Sum-rule bounds on the Van Vleck susceptibility of HAlCl⁻

HAlCl⁻ lies in the yz plane, with z pointing from Al to Cl and H on the +y side. It has Al–H = 1.71 Å, Al–Cl = 2.31 Å and ∠HAlCl = 96°. Ĥ is the Coulomb Hamiltonian of 8 electrons (24 more are frozen) in 8 orbitals: 11a′² 3a″² 12a′² 13a′² of Hartree–Fock (RHF) in aug-cc-pVDZ, and the 4 virtual combinations spanning their coupled response to a magnetic field along y. Its rounded integrals define a finite-basis problem, not the continuum one. Energies are in Eh, with totals counted from E(RHF) = −702.066 Eh. The Fock levels are 11a′ −0.269 (80% on Cl), 3a″ −0.260 (98% on Cl), 12a′ −0.235 (52% on Cl), 13a′ −0.069, v₁ 0.216, v₂ 0.435, v₃ 0.613 and v₄ 0.708. Percentages are uncertified weights of orbitals on atoms and, below, of vectors in excitations i → a of the RHF determinant (only the largest are listed).

ψ is the lowest of 900 ¹A′ states (in Cs). An excited state n, at ω above it, has strength s = |⟨n|L_y|ψ⟩|², with the electrons' angular momentum taken about the centre of nuclear charge. Bound ξ_yy = ½Σs/ω in atomic units, from the sums m_k = Σsωᵏ, which are expectation values in ψ, and a sharp floor under ω. Bounds are rounded outwards. Widths are taken from the printed bounds; other table entries, intermediate steps and diagnostics use unrounded values.

L_y takes ψ into 864 excited ¹A″ states, as 31% 3a″ → v₃, 17% 11a′ → v₄ and 17% 12a′ → v₂. The lowest (96% 13a′ → v₁) has ω ≥ Δ = 0.122. Both ψ and Δ come from an untimed diagonalization, and are then verified. The sums are m₀ = 11.6518, m₁ = 6.09978, m₂ = 3.75932 and m₃ = 2.51960. Putting every ω at Δ gives Unsöld's ξ_yy ≤ ½m₀/Δ = 5.8259/0.122 ≈ 47.8. The mean is a₁ = m₁/m₀ = 0.52350, so by convexity ξ_yy ≥ 5.8259/0.52350 ≈ 11.1. With the variance b₁² = m₂/m₀ − a₁² ≈ 0.04858, the worst case is a 2×2 matrix with elements a₁, b₁ and a* that has one level at Δ. That needs a* = 0.122 + 0.04858/(0.52350 − 0.122) ≈ 0.2430, so ξ_yy ≤ 5.8259/(0.52350 − 0.04858/0.2430) ≈ 18.1. From m₃ the true element is a₂ ≈ 0.4509, and 5.8259/(0.52350 − 0.04858/0.4509) ≈ 14.0 is a lower bound again. In general the sums through m_2k fix k Lanczos steps, and ξ_yy = ½m₀/(a₁ − b₁²/(a₂ − b₂²/…)). As the derivatives of 1/ω alternate in sign, this is too low when cut off after a_k (Gauss), and too high when closed by the a* that puts a pole at Δ (Radau):
k | a_k | b_k | a* | ξ_yy ≥ | ≤ | width/middle
1 | 0.5235 | 0.2204 | 0.2430 | 11.1 | 18.1 | 48%
2 | 0.4509 | 0.2127 | 0.3396 | 14.0 | 15.8 | 12%
3 | 1.004 | 0.7705 | 1.016 | 14.42 | 15.26 | 5.7%
4 | 1.316 | 0.4171 | 0.7022 | 14.86 | 15.15 | 1.9%
5 | 1.102 | 0.5385 | 0.8476 | 15.01 | 15.12 | 0.73%
6 | 1.164 | 0.6740 | 1.560 | 15.073 | 15.108 | 0.23%
7 | 1.964 | 0.6428 | 1.145 | 15.0980 | 15.1066 | 0.057%
8 | 1.845 | 0.8773 | 1.222 | 15.1027 | 15.1060 | 0.022%

The 8 steps take 3 ms. At k = 2, Gauss puts the rounded strengths 4.88 at 0.264 and 6.77 at 0.711, and Radau 1.56 at 0.122, 5.37 at 0.430 and 4.72 at 0.762. The uncertified spectrum's main lines are 0.973 at 0.122 (96% 13a′ → v₁), 1.58 at 0.268 (94% 12a′ → v₁) and 3.49 at 0.746 (65% 11a′ → v₄). Radau's pole at Δ gives 41% of its bound, and the real level 26% of ξ_yy. The upper side has 36% of the unrounded slack.

For comparison, coupled Hartree–Fock with all electrons and all of aug-cc-pVDZ gives ξ_yy = 19.3 (uncertified).

Changing ∠HAlCl from 96°, with new orbitals:
∠HAlCl | Δ | m₀ | a₁ | b₁ | ξ_yy at k = 1 | at k = 8
90° | 0.124 | 11.26 | 0.5213 | 0.225 | [10.7, 17.7] | [14.9476, 14.9517]
120° | 0.113 | 13.72 | 0.5175 | 0.202 | [13.2, 21.1] | [16.4519, 16.4540]
140° | 0.120 | 15.35 | 0.4871 | 0.205 | [15.7, 25.0] | [19.1703, 19.1713]
160° | 0.062 | 14.65 | 0.5096 | 0.230 | [14.3, 33.9] | [27.375, 27.403]

So ξ_yy rises at each step from 90° to 160°.